Where are the electrons of Es²⁰⁺?

The einsteinium ion Es²⁰⁺ has 79 electrons and a fixed nucleus, with H = Σᵢ(−½∇ᵢ² − 99/rᵢ) + W (continuum, nonrelativistic, atomic units), where W sums 1/rᵢⱼ over 3081 pairs. Let n count the electrons within R of the nucleus. Bound ⟨n⟩ in an exact ground state, of energy E, for R = 0.02, 0.068, 0.18, 0.49 and 1.1 bohr.

Bounds are rounded outwards (lower ones down, upper ones up). The gap and percentages come from the printed numbers.

The Hartree–Fock determinant [Xe] 4f¹⁴ 5d¹⁰ 5f ²F° gives E ≤ −30419. So for any number t, a lower bound L on H + tn gives, in the ground state, t⟨n⟩ ≥ L − E ≥ L + 30419. Smearing the 79 electrons to Gaussians of width s lowers their repulsion, and their difference from a screening charge (charges q shaped like exp(−r²/a²)) has a positive Coulomb energy. Dropping that square gives Onsager's inequality W ≥ Σᵢu(rᵢ) − D, with u(r) = maxₛ[Σq erf(r/√(a² + s²))/r − 1/(√(2π)s)] and D = ΣΣqq′/√(π(a² + a′²)). That leaves independent electrons, whose lowest levels we add up. At t = 0, (q, a) = (3.3, 0.02), (13.2, 0.07), (33.5, 0.21), (28.8, 0.53) gives D ≤ 10401.40 (the unrounded sum of self-energies near 217, 993, 2132, 624 and cross terms near 675, 591, 202, 2254, 802, 1910). At a few radii, with one term for each Gaussian and the smeared electron's self-energy last, adding the terms as rounded:

r | best s | u(r) | screened charge 99 − ru
0.01 | 0.011 | 153 + 209 + 180 + 61 − 36 = 567 | 93.3
0.03 | 0.016 | 99 + 196 + 178 + 61 − 25 = 509 | 83.7
0.1 | 0.035 | 33.0 + 122.7 + 165.3 + 60.5 − 11.4 = 370.1 | 62.0
0.3 | 0.082 | 11.0 + 44.0 + 105.0 + 54.8 − 4.9 = 209.9 | 36.0
1 | 0.33 | 3.30 + 13.20 + 33.49 + 28.12 − 1.21 = 76.90 | 22.1

Lower bounds on the filled levels of −½∇² − 99/r + u are 1s² −4348.97, 2s² −785.40, 2p⁶ −764.24, 3s² −217.55, 3p⁶ −206.65, 3d¹⁰ −185.75, 4s² −70.10, 4p⁶ −64.82, 4d¹⁰ −54.77, 4f¹⁴ −40.76, 5s² −27.85, 5p⁶ −25.58, 5d¹⁰ −21.43, 5f −16.14, so E ≥ −20473.76 − 10401.40 ≥ −30876. That gap, 457 or 1.5% of the upper bound's size, gets divided by t, so t can't be small, while a large t distorts the atom.

The term tn is a barrier of radius R for t > 0, which bounds the count from below, and a well for t < 0, which bounds it from above. The screening is refitted each time. The table has the best t tried from a round series, and, if that gives information, a smaller and a larger one.

R | t | L | count
0.02 | 1000 | −28982 | ≥ 1.4
0.02 | 2000 | −27282 | ≥ 1.5
0.02 | 5000 | −23633 | ≥ 1.3
0.02 | −1000 | −32976 | ≤ 2.6
0.02 | −2000 | −35320 | ≤ 2.5
0.02 | −5000 | −44591 | ≤ 2.9
0.068 | 200 | −28960 | ≥ 7.2
0.068 | 500 | −26446 | ≥ 7.9
0.068 | 1000 | −23472 | ≥ 6.9
0.068 | −150 | −32445 | ≤ 13.6
0.068 | −300 | −34143 | ≤ 12.5
0.068 | −700 | −39417 | ≤ 12.9
0.18 | 70 | −28947 | ≥ 21.0
0.18 | 150 | −26950 | ≥ 23.1
0.18 | 300 | −24140 | ≥ 20.9
0.18 | −70 | −33003 | ≤ 37.0
0.18 | −150 | −35760 | ≤ 35.7
0.18 | −300 | −41835 | ≤ 38.1
0.49 | 20 | −29686 | ≥ 36.6
0.49 | 50 | −28065 | ≥ 47.0
0.49 | 100 | −25987 | ≥ 44.3
0.49 | −30 | −32763 | ≤ 78.2
0.49 | −70 | −35556 | ≤ 73.4
0.49 | −150 | −41704 | ≤ 75.3
1.1 | 20 | −29387 | ≥ 51.6
1.1 | 50 | −27538 | ≥ 57.6
1.1 | 100 | −25048 | ≥ 53.7
1.1 | −700 | −86159 | ≤ 79.7 (no information)

For the barrier of height 150 and radius 0.18, (q, a) = (2.9, 0.019), (10.8, 0.064), (35.2, 0.24), (29.7, 0.57) gives D ≤ 9024.26 and, per electron, the lower bounds 1s² −4251.74, 2s² −679.73, 2p⁶ −660.51, 3s² −159.39, 3p⁶ −142.53, 3d¹⁰ −107.62, 4s² −59.60, 4p⁶ −54.04, 4d¹⁰ −44.14, 4f¹⁴ −40.05, 5s² −25.55, 5p⁶ −23.36, 5d¹⁰ −19.65, 5f −15.84, so H + tn ≥ −17925.30 − 9024.26 ≥ −26950. Hence ⟨n⟩ ≥ (−26950 + 30419)/150 ≥ 23.1. Keeping the screening of t = 0 would give only 22.1.

For the well of depth 150 and radius 0.18, (q, a) = (2.7, 0.018), (9.2, 0.058), (37.8, 0.15), (28.9, 0.48) gives D ≤ 12156.87 and, per electron, the lower bounds 1s² −4443.05, 2s² −885.50, 2p⁶ −862.90, 3s² −299.21, 3p⁶ −293.51, 3d¹⁰ −281.68, 4s² −73.02, 4f¹⁴ −70.77, 4p⁶ −67.40, 4d¹⁰ −58.84, 5s² −28.46, 5p⁶ −26.24, 5d¹⁰ −22.85, 5f −19.26, so H + tn ≥ −23602.52 − 12156.87 ≥ −35760. Hence ⟨n⟩ ≤ (−35760 + 30419)/(−150) ≤ 35.7. Keeping the screening of t = 0 would give only 37.0.

Taking the best rows, and that the count lies between 0 and 79:

R | subshells with ⟨r⟩ < R | determinant's count | certified count | enclosed charge 99 − ⟨n⟩
0.02 | 1s | 2.0 | 1.5 to 2.5 | 96.5 to 97.5
0.068 | 1s 2s 2p | 10.0 | 7.9 to 12.5 | 86.5 to 91.1
0.18 | 1s 2s 2p 3s 3p 3d | 28.4 | 23.1 to 35.7 | 63.3 to 75.9
0.49 | 1s 2s 2p 3s 3p 3d 4s 4p 4d 4f | 60.2 | 47.0 to 73.4 | 25.6 to 52.0
1.1 | 1s 2s 2p 3s 3p 3d 4s 4p 4d 4f 5s 5p 5d 5f | 78.1 | 57.6 to 79.0 | 20.0 to 41.4

The intervals span 50%, 46%, 44%, 44% and 27% of the determinant's counts. On average at most 21.4 electrons lie beyond 1.1 bohr.